Intermediate Hamiltonians for a flat-bottomed well

In the continuum in three dimensions, H = −∇² + V(r) (ħ = 1, mass ½), with V(r) = −200e^(−r⁴). Bound the lowest level E with ℓ = 0 and with ℓ = 1, by splitting off a solvable Coulomb Hamiltonian H₀ and projecting the rest on N functions. Errors, in brackets, are relative to the binding energy.

Bounds are rounded outwards (lower ones down, upper ones up), and the Sturmians' κ and Z in the safe direction. Errors come from the printed numbers.

Write H = H₀ + W with W > 0. By Cauchy–Schwarz, W ≥ Σ|i⟩(B⁻¹)ᵢⱼ⟨j| for any N functions, where Bᵢⱼ = ⟨i|1/W|j⟩. Bazley takes H₀'s lowest eigenstates, so the levels are bounded below by those of an N×N matrix, but capped at the first level of H₀ that is left out. Ritz's upper bound uses ⟨i|W|j⟩ in place of B⁻¹. Integrals and eigenvalues are enclosed in interval arithmetic, and errors are measured from the middle of a validated node count's interval. The tables give that matrix's lowest eigenvalue, the cap, and the resulting bounds.

For ℓ = 0, −178.24967 < E < −178.24966, and the next level is between −135.16 and −135.15. The base potential −117/r leaves W = 117/r − 200e^(−r⁴). H₀'s levels begin −3422.25, −855.5625 and −380.25, and its first two reduced radial functions are r e^(−117r/2) and (1 − 117r/4)r e^(−117r/4). In the first, ⟨1/W⟩ ≈ 0.000232989, whose inverse 4292.05 replaces ⟨W⟩ ≈ 6644.50. For N = 2, with normalized functions, B ≈ [[0.0002329887, −0.00009655649], [−0.00009655649, 0.001111684]] and B⁻¹ ≈ [[4452.32, 386.711], [386.711, 933.124]].
N | matrix's lowest | cap | lower | Ritz | lower, next level
1 | 869.8 | −855.5625 | −856 (380%) | 3223 (1910%) | −856 (533%)
2 | −59.7 | −380.25 | −381 (114%) | 15 (108%) | −381 (182%)
3 | −166.5 | −13689/64 | −214 (20%) | −146 (18%) | −214 (58%)
4 | −181.36 | −136.89 | −181.4 (1.8%) | −176.3 (1.1%) | −137.4 (1.7%)
6 | −178.671 | −13689/196 | −178.68 (0.24%) | −178.05 (0.11%) | −136.2 (0.77%)
The cap sets the lower bound on E at N = 1, 2 and 3.

The deeper base −180/r, tuned for N = 6, has the levels −8100, −2025 and −900. In its lowest state, ⟨1/W⟩ ≈ 0.0000949521, whose inverse 10531.6 replaces ⟨W⟩ ≈ 16000.0001. For N = 2, with normalized functions, B ≈ [[0.0000949521, −0.0000369086], [−0.0000369086, 0.000405858]] and B⁻¹ ≈ [[10917.5, 992.839], [992.839, 2554.20]].
N | matrix's lowest | cap | lower | Ritz | lower, next level
1 | 2431.6 | −2025 | −2025 (1040%) | 7901 (4530%) | −2025 (1400%)
2 | 158.5 | −900 | −900 (405%) | 308 (273%) | −900 (566%)
3 | −103.9 | −506.25 | −507 (184%) | −75 (58%) | −507 (275%)
4 | −163.1 | −324 | −324 (82%) | −154 (14%) | −324 (140%)
6 | −178.367 | −8100/49 | −178.37 (0.068%) | −178.11 (0.078%) | −166 (23%)
The cap sets the lower bound on E at N = 1, 2, 3 and 4.

Bound Coulomb states are not complete, but the Sturmians Sₙ, which are r e^(−κr) times Laguerre polynomials orthonormal in the weight 1/r, are. With a base −Z/r, they make H₀ + κ² diagonal, with entries 2κ(n + 1) − Z for n = 0, 1, …. Projecting W on Sₙ/r then proves E ≥ −κ² if that diagonal plus B⁻¹ is positive, and no omitted entry is negative. Any Z ≥ 111 keeps W positive, and Z is taken about as large as the omitted entries allow. The Ritz column uses its own κ, at which −κ² is its result. For N = 1, κ = 29.3 and Z = 117 give the entries −58.4 and 0.2, and B⁻¹ ≈ 109.947 lifts the first to 52. For N = 2, κ = 19.5 and Z = 117 give the entries −78, −39 and 0. Then B ≈ [[0.009417049, −0.0007211281], [−0.0007211281, 0.01062483]], and the sum [[28.7452, 7.24501], [7.24501, 55.6109]] has determinant 1500.
N | κ | Z | lower | Sturmian Ritz | time
1 | 29.3 | 117 | −859 (382%) | −98 (45%) | 0.1 s
2 | 19.5 | 117 | −381 (114%) | −148 (17%) | 0.3 s
3 | 14.7 | 117 | −217 (22%) | −168.4 (5.5%) | 0.5 s
4 | 13.3562 | 133 | −178.39 (0.079%) | −176.2 (1.1%) | 0.7 s
6 | 13.35122 | 186 | −178.2551 (0.0030%) | −178.177 (0.041%) | 1.1 s
From below, six Sturmians beat the best result with six bound states.

For ℓ = 1, −159.61669 < E < −159.61668, and the next level is between −112.151 and −112.150. With the base −117/r, H₀'s levels begin −855.5625, −380.25 and −13689/64, and its first two reduced radial functions are r²e^(−117r/4) and (1 − 39r/4)r²e^(−39r/2). In the first, ⟨1/W⟩ ≈ 0.000893103, whose inverse 1119.69 replaces ⟨W⟩ ≈ 1511.15. For N = 2, with normalized functions, B ≈ [[0.000893103, −0.000431908], [−0.000431908, 0.00332161]] and B⁻¹ ≈ [[1194.83, 155.363], [155.363, 321.261]].
N | matrix's lowest | cap | lower | Ritz | lower, next level
1 | 264.1 | −380.25 | −381 (139%) | 656 (511%) | −381 (240%)
2 | −112.4 | −13689/64 | −214 (34%) | −64 (60%) | −214 (91%)
3 | −166.49 | −136.89 | −166.5 (4.3%) | −150.2 (5.9%) | −137 (22%)
4 | −161.35 | −95.0625 | −161.4 (1.1%) | −158.80 (0.51%) | −117.5 (4.8%)
6 | −159.7033 | −13689/256 | −159.704 (0.055%) | −159.588 (0.018%) | −116.5 (3.9%)
The cap sets the lower bound on E at N = 1 and 2.

The deeper base −170/r, tuned for N = 6, has the levels −7225/4, −7225/9 and −7225/16. In its lowest state, ⟨1/W⟩ ≈ 0.000377889, whose inverse 2646.28 replaces ⟨W⟩ ≈ 3412.51. For N = 2, with normalized functions, B ≈ [[0.0003778892, −0.0001520241], [−0.0001520241, 0.001086345]] and B⁻¹ ≈ [[2804.15, 392.415], [392.415, 975.433]].
N | matrix's lowest | cap | lower | Ritz | lower, next level
1 | 840.0 | −7225/9 | −803 (403%) | 1607 (1110%) | −803 (616%)
2 | 15.9 | −7225/16 | −452 (183%) | 85 (153%) | −452 (303%)
3 | −125.3 | −289 | −289 (81%) | −105 (34%) | −289 (158%)
4 | −157.81 | −7225/36 | −201 (26%) | −153.2 (4.0%) | −201 (79%)
6 | −159.62555 | −7225/64 | −159.6256 (0.0056%) | −159.603 (0.0086%) | −112.90 (0.67%)
The cap sets the lower bound on E at N = 1, 2, 3 and 4.

With Sturmians, the entries are 2κ(n + 2) − Z. For N = 1, κ = 19.5 and Z = 117 give the entries −39 and 0, and B⁻¹ ≈ 95.2424 lifts the first to 56. For N = 2, κ = 14.7 and Z = 117 give the entries −58.2, −28.8 and 0.6. Then B ≈ [[0.01146122, −0.002230360], [−0.002230360, 0.01501867]], and the sum [[31.6473, 13.3428], [13.3428, 39.7653]] has determinant 1100.
N | κ | Z | lower | Sturmian Ritz | time
1 | 19.5 | 117 | −381 (139%) | −98 (39%) | 80 ms
2 | 14.7 | 117 | −217 (36%) | −137 (14%) | 0.3 s
3 | 12.656 | 126 | −160.18 (0.35%) | −154.2 (3.4%) | 0.5 s
4 | 12.6391 | 151 | −159.75 (0.084%) | −159.18 (0.27%) | 0.7 s
6 | 12.63413 | 202 | −159.6213 (0.0029%) | −159.562 (0.034%) | 1.1 s
From below, six Sturmians beat the best result with six bound states.